Which solvable potential comes closest to a rounded exponential well?

In the continuum in three dimensions, H = −∇² + V(r) (ħ = 1, mass ½), with V(r) = −60(1 + r)e^(−r). With n radial nodes, bound the levels (n = 1, ℓ = 2), (n = 2, ℓ = 1), (n = 3, ℓ = 0) and (n = 0, ℓ = 6) by pointwise comparison with solvable potentials. Errors, in brackets, are relative to the binding energy.

Bounds are rounded outwards (lower ones down, upper ones up). Errors and the gap come from the printed numbers.

Let U be V plus the centrifugal term. If U − W ≥ c everywhere, min–max puts each level above c plus W's level, and U − W ≤ c puts it below. Each c is proved in interval arithmetic, for rounded parameters. Only some of the forms tried are listed. On each side the last is the best, leaving aside any that barely improves on a simpler one. Errors are measured from the middle of the node count's interval.

For n = 1, ℓ = 2, U = −60(1 + r)e^(−r) + 6/r², and a validated node count gives −22.605 < E < −22.604.
- The Coulomb form, W = s(s − 1)/r² − b/r, has the level −b²/(2n + 2s)². With s = 3 and b = 28.1: W = 6/r² − 28.1/r and U − W ≥ −16.42, tightest at r ≈ 1.1. Adding −(28.1/8)² ≈ −12.34 gives E ≥ −28.8 (27%).
- The Pöschl–Teller form, W = α²s(s − 1)/sinh²(αr) − α²b(b + 1) sech²(αr), has the level −α²(b − s − 2n)² if b > s + 2n. With α = 0.57, s = 2.93 and b = 11.8: W = 1.83727701/sinh²(0.57r) − 49.072896 sech²(0.57r) and U − W ≥ −7.377, tightest at r ≈ 0.59 and 1.7. Adding −(0.57·6.87)² ≈ −15.334 gives E ≥ −22.72 (0.51%).
- From below, the search found no gain from moving s away from 3 in the Coulomb form.
- The oscillator form, W = s(s − 1)/r² + b²r², has the level b(4n + 2s + 1). With s = 3 and b = 2.69: W = 6/r² + 7.2361r² and U − W ≤ −49.68, tightest at r ≈ 1.4. Adding 2.69·11 ≈ 29.59 gives E ≤ −20.0 (12%).
- Pöschl–Teller, with α = 0.5, s = 3 and b = 14.4: W = 1.5/sinh²(0.5r) − 55.44 sech²(0.5r) and U − W ≤ 0.175, tightest at r ≈ 1.3. Adding −(0.5·9.4)² ≈ −22.090 gives E ≤ −21.91 (3.1%).
- The trigonometric Rosen–Morse form, W = s(s − 1)α²/sin²(αr) − bα cot(αr), has the level −b²/(2n + 2s)² + α²(n + s)² inside a wall at π/α. With α = 0.75, s = 4.33 and b = 32.1: W = 8.11063125/sin²(0.75r) − 24.075 cot(0.75r) and U − W ≤ −29.024, tightest at r ≈ 0.63 and 1.8. Adding 3.9975² − (32.1/10.66)² ≈ 6.912 gives E ≤ −22.11 (2.2%).
- From above, the search found no gain from moving s away from 3 in the oscillator form.
The gap is 2.7%. This is how far the two best curves lie from U:
r | 0.44 | 0.7 | 1.5 | 1.9 | 2.3
probability inside r | 2% | 15% | 46% | 83% | 97%
Pöschl–Teller, below | 0.231 | 0.044 | 0.053 | 0.051 | 0.434
trigonometric Rosen–Morse, above | 2.583 | 0.104 | 0.237 | 0.089 | 1.742

For n = 2, ℓ = 1, U = −60(1 + r)e^(−r) + 2/r², and a validated node count gives −18.763 < E < −18.762.
- Coulomb, with s = 2 and b = 28: W = 2/r² − 28/r and U − W ≥ −16.51, tightest at r ≈ 1.1. Adding −(28/8)² ≈ −12.25 gives E ≥ −28.8 (53%).
- Pöschl–Teller, with α = 0.56, s = 1.94 and b = 12.3: W = 0.57188096/sinh²(0.56r) − 51.301824 sech²(0.56r) and U − W ≥ −6.322, tightest at r ≈ 2.0. Adding −(0.56·6.36)² ≈ −12.685 gives E ≥ −19.01 (1.3%).
- Oscillator, with s = 2 and b = 2.43: W = 2/r² + 5.9049r² and U − W ≤ −46.6, tightest at r ≈ 1.6. Adding 2.43·13 ≈ 31.59 gives E ≤ −15.0 (20%).
- Trigonometric Rosen–Morse, with α = 0.75, s = 3.37 and b = 27.9: W = 4.49263125/sin²(0.75r) − 20.925 cot(0.75r) and U − W ≤ −26.87, tightest at r ≈ 0.48 and 2.0. Adding 4.0275² − (27.9/10.74)² ≈ 9.472 gives E ≤ −17.3 (7.8%).
- Pöschl–Teller, with α = 0.48, s = 2 and b = 14.8: W = 0.4608/sinh²(0.48r) − 53.876736 sech²(0.48r) and U − W ≤ 0.053, tightest at r ≈ 1.6 and 12. Adding −(0.48·8.8)² ≈ −17.842 gives E ≤ −17.78 (5.2%).

For n = 3, ℓ = 0, U = −60(1 + r)e^(−r), and a validated node count gives −15.169 < E < −15.168.
- Pöschl–Teller, with α = 0.56, s = 0.97 and b = 12.5: W = −0.00912576/sinh²(0.56r) − 52.92 sech²(0.56r) and U − W ≥ −6.052, tightest at r ≈ 0.25. Adding −(0.56·5.53)² ≈ −9.590 gives E ≥ −15.65 (3.2%).
- Oscillator, with s = 1 and b = 2.17: W = 4.7089r² and U − W ≤ −43, tightest at r ≈ 1.8. Adding 2.17·15 ≈ 32.55 gives E ≤ −10.4 (31%).
- Trigonometric Rosen–Morse, with α = 0.71, s = 2.63 and b = 24.9: W = 2.16102629/sin²(0.71r) − 17.679 cot(0.71r) and U − W ≤ −23.07, tightest at r ≈ 0.37 and 2.4. Adding 3.9973² − (24.9/11.26)² ≈ 11.09 gives E ≤ −11.9 (22%).
- Pöschl–Teller, with α = 0.47, s = 1 and b = 15: W = −53.016 sech²(0.47r) and U − W ≤ 0.09, tightest at r ≈ 1.7 and ∞. Adding −(0.47·8)² ≈ −14.14 gives E ≤ −14.0 (7.7%).

For n = 0, ℓ = 6, U = −60(1 + r)e^(−r) + 42/r², and a validated node count gives −11.5858 < E < −11.5857.
- Pöschl–Teller, with α = 0.5, s = 6.75 and b = 13.2: W = 9.703125/sinh²(0.5r) − 46.86 sech²(0.5r) and U − W ≥ −1.207, tightest at r ≈ 2.1. Adding −(0.5·6.45)² ≈ −10.4006 gives E ≥ −11.608 (0.19%).
- Pöschl–Teller, with α = 0.48, s = 7 and b = 14.3: W = 9.6768/sinh²(0.48r) − 50.409216 sech²(0.48r) and U − W ≤ 0.856, tightest at r ≈ 1.8. Adding −(0.48·7.3)² ≈ −12.278 gives E ≤ −11.42 (1.4%).
- Kratzer, with s = 10.7 and b = 127: W = 103.79/r² − 127/r and U − W ≤ 23.744, tightest at r ≈ 1.6. Adding −(127/21.4)² ≈ −35.219 gives E ≤ −11.47 (1.0%).
- Trigonometric Rosen–Morse, with α = 0.25, s = 9.82 and b = 100: W = 5.413275/sin²(0.25r) − 25 cot(0.25r) and U − W ≤ 8.367, tightest at r ≈ 1.4 and 2.2. Adding 2.455² − (100/19.64)² ≈ −19.8979 gives E ≤ −11.530 (0.48%).

By these comparisons, the step from (n = 1, ℓ = 2) up to (n = 2, ℓ = 1) is between 3.1 and 5.0, which proves their order.